Bounds on the lowest ²Σu⁺ and ⁴Σu⁺ levels of three electrons on four charges 3/2 (line with spacings R, 2R/3 and R, R = 1.5 bohr)

Three electrons move in the continuum around fixed point charges: X(1), X(2), X(3) and X(4) lie on a line in that order, with spacings R, 2R/3 and R, where R = 1.5. In atomic units Ĥ = h₁ + h₂ + h₃ + 1/r₁₂ + 1/r₁₃ + 1/r₂₃, with h = −∇²/2 − (3/2)/r_X(1) − (3/2)/r_X(2) − (3/2)/r_X(3) − (3/2)/r_X(4). Energies omit the Coulomb energy among the centres, (9/4)/1 + 2·(9/4)/1.5 + 2·(9/4)/2.5 + (9/4)/4 = 7.6125. The point group is D∞h, of whose rotations about the z axis only multiples of 45° are used to sort the states. In each of the sectors ²Σu⁺ (transforming like z) and ⁴Σu⁺, the levels are E₀ ≤ E₁ ≤ …, with each multiplet counted once. Enclose E₀.

Bounds are rounded outwards (lower ones and ρ down, upper ones up). Percentage gaps come from the printed numbers.

The simplest bound unites the centres. With the hydrogen-like g_A = −∇²/2 − 6/r_A, h = (1/4)g_X(1) + (1/4)g_X(2) + (1/4)g_X(3) + (1/4)g_X(4), so dropping the repulsion and filling each g's shells gives at least −40.5 for doublets (1s² 2s) and −27 for quartets (1s 2s 2p). The states of h below −0.93 are counted by the eigenvalues above 1 of its Birman–Schwinger kernel. Expanding that in 1540 Sturmians, with a bound on the rest, shows that eigenvalue number 26 is at most 0.979, so there are only 25: 5×σg + 4×σu + 3×πu + 2×πg + δg + δu + φu. Gaussian orbitals |i⟩ approximate those, and δg + 2×σg + 2×πu + 2×σu + πg more allow for correlation. Bounds on their residuals prove h ≥ Σ eᵢ|i⟩⟨i| − 0.93(1 − P), where P projects on all 37. These are the main ones used below, with their radius about the centre of charge, their mean inverse distance from each kind of centre (which shows where they sit) and their e:

orbital | √⟨r²⟩ | ⟨1/r_X(1)⟩ | ⟨1/r_X(2)⟩ | e
1σg | 0.955 | 0.54 | 1.47 | −4.378
1σu | 1.68 | 0.80 | 0.88 | −3.381
2σg | 2.08 | 0.96 | 0.64 | −2.864
1πu | 1.73 | 0.45 | 0.71 | −2.310
2σu | 2.1 | 0.76 | 0.90 | −2.173
3σg | 2.3 | 0.41 | 0.56 | −1.830
1πg | 2.4 | 0.47 | 0.50 | −1.736
1δg | 2.7 | 0.35 | 0.44 | −1.432
3σu | 3.2 | 0.45 | 0.37 | −1.383
4σg | 3.7 | 0.40 | 0.39 | −1.330

Without repulsion a configuration has its bare energy, the sum of its e. Bazley's projection restores part of the repulsion: by Cauchy–Schwarz, 1/r₁₂ is at least the operator that is (Q r₁₂ Q)⁻¹ on a set Q of orbital pairs and 0 elsewhere. One use of it is to split Ĥ into pairs, as half the sum of hᵢ + hⱼ + 2/rᵢⱼ. Each term is then above −6.725 (³Σu⁺) as a triplet and −7.043 (¹Σg⁺) as a singlet. That gives (3/4)(−6.725 − 7.043) ≥ −10.326 for doublets, which have on average 3/2 pairs of each kind, and (3/2)(−6.725) ≥ −10.088 for quartets, whose three pairs are all triplets. With the three projected repulsions kept together, a state with an electron outside P is only known to lie above the other two electrons' bound plus that electron's −0.93. That is a ceiling on the bounds, at −7.820 − 0.93 = −8.750 for doublets and −7.219 − 0.93 = −8.149 for quartets. With all pairs in Q, the sectors with the lowest bounds are:

sector | lowest configuration | bare | configurations | E₀ ≥
²Σu⁺ | (1σg)² 1σu | −4.378 − 4.378 − 3.381 = −12.137 | 959 | −10.068
²Σg⁺ | (1σg)² 2σg | −4.378 − 4.378 − 2.864 = −11.620 | 974 | −9.683
²Πu | (1σg)² 1πu | −4.378 − 4.378 − 2.310 = −11.066 | 1424 | −9.038
²Πg | (1σg)² 1πg | −4.378 − 4.378 − 1.736 = −10.492 | 1392 | ceiling
²Δg | (1σg)² 1δg | −4.378 − 4.378 − 1.432 = −10.188 | 1055 | ceiling
⁴Σu⁺ | 1σg 1σu 2σg | −4.378 − 3.381 − 2.864 = −10.623 | 403 | −9.213
⁴Πg | 1σg 1σu 1πu | −4.378 − 3.381 − 2.310 = −10.069 | 663 | −8.526
⁴Σg⁺ | 1σg 1σu 2σu | −4.378 − 3.381 − 2.173 = −9.932 | 394 | −8.399
⁴Πu | 1σg 2σg 1πu | −4.378 − 2.864 − 2.310 = −9.552 | 650 | −8.174
⁴Δu | 1σg 1σu 1δg | −4.378 − 3.381 − 1.432 = −9.191 | 477 | ceiling

The next bare energies in ²Σu⁺ are (1σg)² 2σu at −10.929, 1σg 1σu 2σg at −10.623 and (1σg)² 3σu at −10.139. The next bare energies in ⁴Σu⁺ are 1σg 1σu 3σg at −9.589, 1σg 2σg 2σu at −9.415 and 1σg 1σu 4σg at −9.089. With Q limited to pairs of the lowest orbitals (17 s in all), the ceiling and the first two levels' bounds are:

orbitals | ²Σu⁺ ceiling | E₀ ≥ | E₁ ≥ | ⁴Σu⁺ ceiling | E₀ ≥ | E₁ ≥
2 | −8.849 | −10.222 | −10.131 | −8.196 | −10.131 | −9.417
3 | −8.828 | −10.189 | −10.072 | −8.178 | −9.303 | −9.079
5 | −8.821 | −10.182 | −10.065 | −8.178 | −9.303 | −9.079
7 | −8.800 | −10.142 | −9.254 | −8.161 | −9.254 | −8.562
12 | −8.799 | −10.136 | −9.048 | −8.160 | −9.251 | −8.561
18 | −8.790 | −10.124 | −9.026 | −8.157 | −9.237 | −8.272
25 | −8.788 | −10.120 | −9.024 | −8.157 | −9.236 | −8.260
31 | −8.770 | −10.099 | −8.993 | −8.152 | −9.221 | −8.252
37 | −8.750 | −10.068 | −8.977 | −8.149 | −9.213 | −8.239

For a normalized ψ of K symmetrized correlated Gaussians, λ = ⟨Ĥ⟩ is an upper bound and r = (Ĥ − λ)ψ is the residual. If λ < ρ ≤ E₁, then (Ĥ − E₀)(Ĥ − ρ) ≥ 0, which gives Temple's E₀ ≥ λ − ‖r‖²/(ρ − λ). Even with half its kinetic energy, h is certified to stay above −6. So with T the electrons' kinetic energy and any s > 0, Ĥ + c ≥ (T + s)/2 for c = 18 + s/2. Dividing the product by Ĥ + c discounts the residual's short wavelengths, and gives the weighted bound E₀ ≥ λ − μ(ρ + c)/(ρ − λ) for a certified μ ≥ 2⟨r|(T + s)⁻¹|r⟩. Both norms are rounded up far enough to cover the rounding of λ.

²Σu⁺ has ρ = −8.977, s = 5 and c = 20.5:

K | λ | ‖r‖² | μ | Temple's bound | weighted bound | seconds
4 | −9.808 | 6.07 | 0.246 | −17.12 | −13.220 | 0.1
8 | −9.905 | 4.42 | 0.129 | −14.67 | −11.507 | 0.3
16 | −9.964 | 3.66 | 0.0666 | −13.68 | −10.742 | 0.8
32 | −9.991 | 2.21 | 0.0239 | −12.18 | −10.263 | 3.0
64 | −10.0010 | 1.34 | 0.00779 | −11.31 | −10.0887 | 12
128 | −10.0039 | 0.743 | 0.00199 | −10.728 | −10.0263 | 44
256 | −10.00465 | 0.350 | 0.000433 | −10.346 | −10.00951 | 190

In the last row ρ − λ = 1.02765, so the weighted bound subtracts 0.000433·11.523/1.02765 ≤ 0.00486.

⁴Σu⁺ has ρ = −8.239, s = 5 and c = 20.5:

K | λ | ‖r‖² | μ | Temple's bound | weighted bound | seconds
4 | −9.074 | 5.87 | 0.179 | −16.11 | −11.703 | 0.2
8 | −9.141 | 4.00 | 0.0712 | −13.58 | −10.109 | 0.4
16 | −9.173 | 2.34 | 0.0277 | −11.68 | −9.537 | 1.1
32 | −9.185 | 1.33 | 0.00936 | −10.60 | −9.307 | 3.0
64 | −9.1891 | 0.921 | 0.00249 | −10.159 | −9.2213 | 13
128 | −9.19007 | 0.479 | 0.000565 | −9.694 | −9.19736 | 56
256 | −9.19028 | 0.229 | 0.000112 | −9.432 | −9.19173 | 220

In the last row ρ − λ = 0.95128, so the weighted bound subtracts 0.000112·12.261/0.95128 ≤ 0.00145.

Here are the lower bounds together. In brackets is each one's gap to the best upper bound, relative to the ionization energy (the ion's ground energy, from a separate trial function, less this level's upper bound: −7.775 + 10.004 = 2.229 for ²Σu⁺) and the mean electron repulsion (1.359 for ⁴Σu⁺).

method | ²Σu⁺ | ⁴Σu⁺
united centres | −40.5 (1368%) | −27 (1311%)
bare | −12.137 (96%) | −10.623 (105%)
pairs | −10.326 (14%) | −10.088 (66%)
Bazley, 37 orbitals | −10.068 (2.8%) | −9.213 (1.7%)
Temple | −10.346 (15%) | −9.432 (18%)
weighted | −10.00951 (0.22%) | −9.19173 (0.11%)
E₀ ∈ | [−10.00951, −10.00465] | [−9.19173, −9.19028]

⁴Σu⁺ − ²Σu⁺ is in [0.81292, 0.81923], and the first row whose bound on ⁴Σu⁺ proves that order is "Bazley, 37 orbitals". Adding 7.6125 for the centres puts ²Σu⁺ above −2.398, at least 0.977 above separated centres with one 1s electron on a charge 3/2, one 1s electron on another charge 3/2 and one 1s electron on another charge 3/2 (−9/8 − 9/8 − 9/8 = −3.375). Adding 7.6125 for the centres puts ⁴Σu⁺ above −1.580, at least 1.795 above separated centres with one 1s electron on a charge 3/2, one 1s electron on another charge 3/2 and one 1s electron on another charge 3/2. The lowest doublet is ²Σu⁺, as the same methods give ²Σg⁺ ≥ −9.683, ²Πu ≥ −9.038 and at least −8.750 in every other sector. The lowest quartet is ⁴Σu⁺, as the same methods give ⁴Πg ≥ −8.526, ⁴Σg⁺ ≥ −8.399, ⁴Πu ≥ −8.174 and at least −8.149 in every other sector. The last trial functions have these means, which are not bounds (Σ runs over the electrons or their pairs, and equivalent centres are averaged):

state | kinetic energy | r₁₂ | Σ1/rᵢⱼ | Σ1/r_X(1) | Σ1/r_X(2)
²Σu⁺ | 4.025 | 2.08 | 1.878 | 2.033 | 3.269
⁴Σu⁺ | 4.803 | 2.66 | 1.359 | 2.343 | 2.775